Solvable potentials from below for a quartic-plus-sextic potential in five dimensions

(a) A particle in five dimensions has H = −∇² + V with V = r⁶/4 + r⁴/2 (ħ²/2m = 1). E₀ < E₁ < … are its levels among radial states. Bound the first levels from below, each by its own solvable potential, and enclose the spacing E₁ − E₀.
(b) As in (a), with V = 4r⁶ + r⁴/2.

Bounds are rounded outwards (lower ones down, upper ones up). Percentages and bounds on E₁ − E₀ come from the rounded numbers as printed.

(a) Here ∇²ψ = ψ″ + 4ψ′/r, with weight r⁴.

By the min–max principle, V ≥ V₀ + C everywhere puts each level at least C above the matching level of V₀. The best V₀ can differ for each n.

Level n = 0. The harmonic potential V₀ = 25r²/9 has levels eₙ = (5/3)(4n + 5). Since
  V − V₀ + 9/4 = r⁶/4 + r⁴/2 − 25r²/9 + 9/4 = (r² − 4/3)²(r²/4 + 19/18) + (1/9)(r² − 11/6)² ≥ 0
min–max gives E₀ ≥ 25/3 − 9/4 = 73/12.

Level n = 1. The harmonic potential V₀ = 4r² has levels eₙ = 2(4n + 5). Since
  V − V₀ + 25/6 = r⁶/4 + r⁴/2 − 4r² + 25/6 = (1/4)r²(r² − 2)² + (3/2)(r² − 5/3)² ≥ 0
min–max gives E₁ ≥ 18 − 25/6 = 83/6.

Level n = 2. The harmonic potential V₀ = 9r² has levels eₙ = 3(4n + 5). Since
  V − V₀ + 95/6 = r⁶/4 + r⁴/2 − 9r² + 95/6 = (1/4)r²(r² − 3)² + 2(r² − 45/16)² + 5/384 ≥ 0
min–max gives E₂ ≥ 39 − 95/6 = 139/6.

Upper bounds. The eigenvalues of H on any two-dimensional subspace, its Ritz values, lie above E₀ and E₁ in turn. Take φ = √r·e^(−3r²/2) and the orthogonal χ = (r² − 1)φ. Matrix elements are taken as (g, Hh) = ∫(g′h′ + Vgh). Averaging over the normalized φ², ⟨rⁿ⁺²⟩/⟨rⁿ⟩ = (n + 6)/6, so ⟨1/r²⟩ = 3/2, ⟨r²⟩ = 1, ⟨r⁴⟩ = 4/3, ⟨r⁶⟩ = 20/9, ⟨r⁸⟩ = 40/9 and ⟨r¹⁰⟩ = 280/27. Then
  (φ, Hφ) = ⟨r⁶/4 + r⁴/2 + 9r² − 3 + 1/(4r²)⟩ = 5/9 + 2/3 + 9 − 3 + 3/8 = 547/72
  (φ, Hχ) = ⟨r⁸/4 + r⁶/4 + 17r⁴/2 − 18r² + 17/4 − 1/(4r²)⟩ = 10/9 + 5/9 + 34/3 − 18 + 17/4 − 3/8 = −9/8
  (χ, Hχ) = ⟨r¹⁰/4 + 33r⁶/4 − 65r⁴/2 + 133r²/4 − 11/2 + 1/(4r²)⟩ = 70/27 + 55/3 − 130/3 + 133/4 − 11/2 + 3/8 = 1235/216
  ‖χ‖² = ⟨r⁴ − 2r² + 1⟩ = 4/3 − 2 + 1 = 1/3
The Ritz values solve (E − 547/72)(E − 1235/72) = 243/64, so E₀ ≤ 99/8 − √((43/9)² + 243/64) < 7.3 and E₁ ≤ 99/8 + √((43/9)² + 243/64) < 17.6.

So 6.0 ≤ E₀ ≤ 7.3 and 13.8 ≤ E₁ ≤ 17.6, which gives 6.5 ≤ E₁ − E₀ ≤ 11.6. Numerically (not certified) the levels are 7.15, 17.21 and 29.52, so the lower bounds 6.0, 13.8 and 23.1 miss by 11%, 34% and 64% of the first spacing.

(b) Level n = 0. The harmonic potential V₀ = 9r² has levels eₙ = 3(4n + 5). Since
  V − V₀ + 39/8 = 4r⁶ + r⁴/2 − 9r² + 39/8 = (r² − 3/4)²(4r² + 1/2) + 6(r² − 7/8)² ≥ 0
min–max gives E₀ ≥ 15 − 39/8 = 81/8.

Level n = 1. The harmonic potential V₀ = 16r² has levels eₙ = 4(4n + 5). Since
  V − V₀ + 59/5 = 4r⁶ + r⁴/2 − 16r² + 59/5 = (r² − 1)²(4r² + 1) + (15/2)(r² − 6/5)² ≥ 0
min–max gives E₁ ≥ 36 − 59/5 = 121/5.

Level n = 2. The harmonic potential V₀ = 25r² has levels eₙ = 5(4n + 5). Since
  V − V₀ + 139/6 = 4r⁶ + r⁴/2 − 25r² + 139/6 = (r² − 3/2)²(4r² + 2) + (21/2)(r² − 4/3)² ≥ 0
min–max gives E₂ ≥ 65 − 139/6 = 251/6.

Upper bounds. Take φ = √r·e^(−5r²/2) and the orthogonal χ = (r² − 3/5)φ. Averaging over the normalized φ², ⟨rⁿ⁺²⟩/⟨rⁿ⟩ = (n + 6)/10, so ⟨1/r²⟩ = 5/2, ⟨r²⟩ = 3/5, ⟨r⁴⟩ = 12/25, ⟨r⁶⟩ = 12/25, ⟨r⁸⟩ = 72/125 and ⟨r¹⁰⟩ = 504/625. Then
  (φ, Hφ) = ⟨4r⁶ + r⁴/2 + 25r² − 5 + 1/(4r²)⟩ = 48/25 + 6/25 + 15 − 5 + 5/8 = 2557/200
  (φ, Hχ) = ⟨4r⁸ − 19r⁶/10 + 247r⁴/10 − 30r² + 17/4 − 3/(20r²)⟩ = 288/125 − 114/125 + 1482/125 − 18 + 17/4 − 3/8 = −877/1000
  (χ, Hχ) = ⟨4r¹⁰ − 43r⁸/10 + 646r⁶/25 − 2741r⁴/50 + 133r²/4 − 33/10 + 9/(100r²)⟩ = 2016/625 − 1548/625 + 7752/625 − 16446/625 + 399/20 − 33/10 + 9/40 = 18567/5000
  ‖χ‖² = ⟨r⁴ − 6r²/5 + 9/25⟩ = 12/25 − 18/25 + 9/25 = 3/25
The Ritz values solve (E − 2557/200)(E − 6189/200) = 769129/120000, so E₀ ≤ 4373/200 − √((227/25)² + 769129/120000) < 12.5 and E₁ ≤ 4373/200 + √((227/25)² + 769129/120000) < 31.3.

So 10.1 ≤ E₀ ≤ 12.5 and 24.2 ≤ E₁ ≤ 31.3, which gives 11.7 ≤ E₁ − E₀ ≤ 21.2. Numerically (not certified) the levels are 12.30, 30.67 and 53.52, so the lower bounds 10.1, 24.2 and 41.8 miss by 12%, 35% and 64% of the first spacing.